Critical couplings of the soft-core van der Waals potential in two dimensions, from Birman–Schwinger traces

In the continuum in two dimensions, H = −∇² − g v(r) (ħ = 1, mass ½), with v(r) = 1/(1 + r⁶). Bound states with |m| = 1 appear at couplings g₁ < g₂ < …. Bound the first two from the sums Tₙ = Σⱼ gⱼ⁻ⁿ, then repeat for |m| = 2 and for |m| = 3.

Bounds are rounded outwards (lower ones down, upper ones up). Percentages come from the printed numbers.

At zero energy the radial function is r f, with f″ + 3f′/r = −g v f and f(0) = 1. It decays when the Jost function D(g) = f(∞) vanishes. Expanding f = Σ(−g)ⁿfₙ gives f₀ = 1 and fₙ₊₁(r) = ∫₀^r s v(s) [1 − (s/r)²] fₙ(s) ds/2, and these nested integrals were enclosed with piecewise Taylor polynomials in 1.4 s. With D = Σ(−g)ⁿdₙ:

d₁ = ∫ r v dr/2 ≈ 0.3022999
d₂ ≈ 0.02702512, d₃ ≈ 0.001161535, d₄ ≈ 0.00002942844, d₅ ≈ 4.923794×10⁻⁷, d₆ ≈ 5.851269×10⁻⁹

Decimals are shown rounded, and later steps use unrounded values. D is the determinant Π(1 − g/gⱼ) of a positive kernel, so T₁ = d₁, T₂ = d₁T₁ − 2d₂, and so on by Newton's identities:

T₂ ≈ 0.091385226 − 0.054050244 ≈ 0.03733498
T₃ ≈ 0.0112863610 − 0.0081696916 + 0.0034846042 ≈ 0.006601274
T₄ ≈ 0.001995564 − 0.001008982 + 0.0003511318 − 0.0001177138 ≈ 0.001220000
T₅ ≈ 0.0002273372, T₆ ≈ 0.00004243600

Positivity means Tₙ^(−1/n) < g₁ < Tₙ₋₁/Tₙ. By Bonferroni's inequalities, the first zero of D cut off at order n is a lower bound for odd n and an upper one for even n. A validated node count gives 5.3545302 < g₁ < 5.3545303, and brackets give each printed bound's relative error, from the middle of that interval.

n | Tₙ^(−1/n) | Tₙ₋₁/Tₙ | zero at order n
1 | 3.30 (38%) | none | 3.30 (38%)
2 | 5.17 (3.4%) | 8.10 (51%) | none
3 | 5.330 (0.46%) | 5.66 (5.7%) | 5.16 (3.6%)
4 | 5.3506 (0.073%) | 5.411 (1.1%) | 5.377 (0.42%)
5 | 5.35384 (0.013%) | 5.367 (0.23%) | 5.3531 (0.027%)
6 | 5.35440 (0.0024%) | 5.3572 (0.050%) | 5.354596 (0.0012%)

Four traces also define a 2×2 Ritz problem, (T₁ − gT₂)(T₃ − gT₄) = (T₂ − gT₃)², or g² − 62.04664g + 305.1245 = 0. Its roots G₁ ≈ 5.38503 and G₂ ≈ 56.662 give g₁ ≤ 5.386, 1.8 times closer than T₃/T₄, and g₂ ≤ 56.7. Taking G₂⁻⁴ ≈ 9.70×10⁻⁸ out of T₄ raises that trace's bound from 5.35069 to g₁ ≥ 5.35079, which removes 2.6% of its error. Taking G₁⁻² ≈ 0.034484 out of T₂ gives g₂ ≥ 18.7, which is 20% below the node count's g₂ ≈ 23.415.

For |m| = 2, the kernel is [1 − (s/r)⁴]/4:
d₁ = ∫ r v dr/4 ≈ 0.1511499
d₂ ≈ 0.008619436, d₃ ≈ 0.0002641637, d₄ ≈ 5.095169×10⁻⁶
T₂ ≈ 0.0228463065 − 0.0172388716 ≈ 0.005607435
T₃ ≈ 0.0008475635 − 0.0013028273 + 0.0007924910 ≈ 0.0003372272
T₄ ≈ 0.00005097187 − 0.00004833292 + 0.00003992832 − 0.00002038068 ≈ 0.00002218659
Then g² − 136.8417g + 1827.198 = 0, so 14.571 ≤ g₁ ≤ 15.00 and, from T₂, 29.3 ≤ g₂ ≤ 121.9.

For |m| = 3, the kernel is [1 − (s/r)⁶]/6:
d₁ = ∫ r v dr/6 ≈ 0.1007666
d₂ ≈ 0.004198610, d₃ ≈ 0.00009951020, d₄ ≈ 1.543170×10⁻⁶
T₂ ≈ 0.010153914 − 0.008397219 ≈ 0.001756695
T₃ ≈ 0.00017701621 − 0.00042307975 + 0.00029853059 ≈ 0.00005246705
T₄ ≈ 5.2869277×10⁻⁶ − 7.3756754×10⁻⁶ + 0.0000100273073 − 6.1726815×10⁻⁶ ≈ 1.765878×10⁻⁶
Then g² − 245.5444g + 6300.717 = 0, so 27.43 ≤ g₁ ≤ 29.2 and, from T₃, 43.7 ≤ g₂ ≤ 217.

In these two cases node counts give g₁ ≈ 14.640 and 27.766, and g₂ ≈ 40.265 and 60.932, so g₂/g₁ goes from 4.37 to 2.75 and 2.19. Bargmann's 1/T₁ now falls short of g₁ by 55% and 64%, and T₂^(−1/2) by 8.8% and 14%. These intervals don't order the second |m| = 1 level and the first |m| = 3 level, which the node count puts at g ≈ 23.415 and 27.766.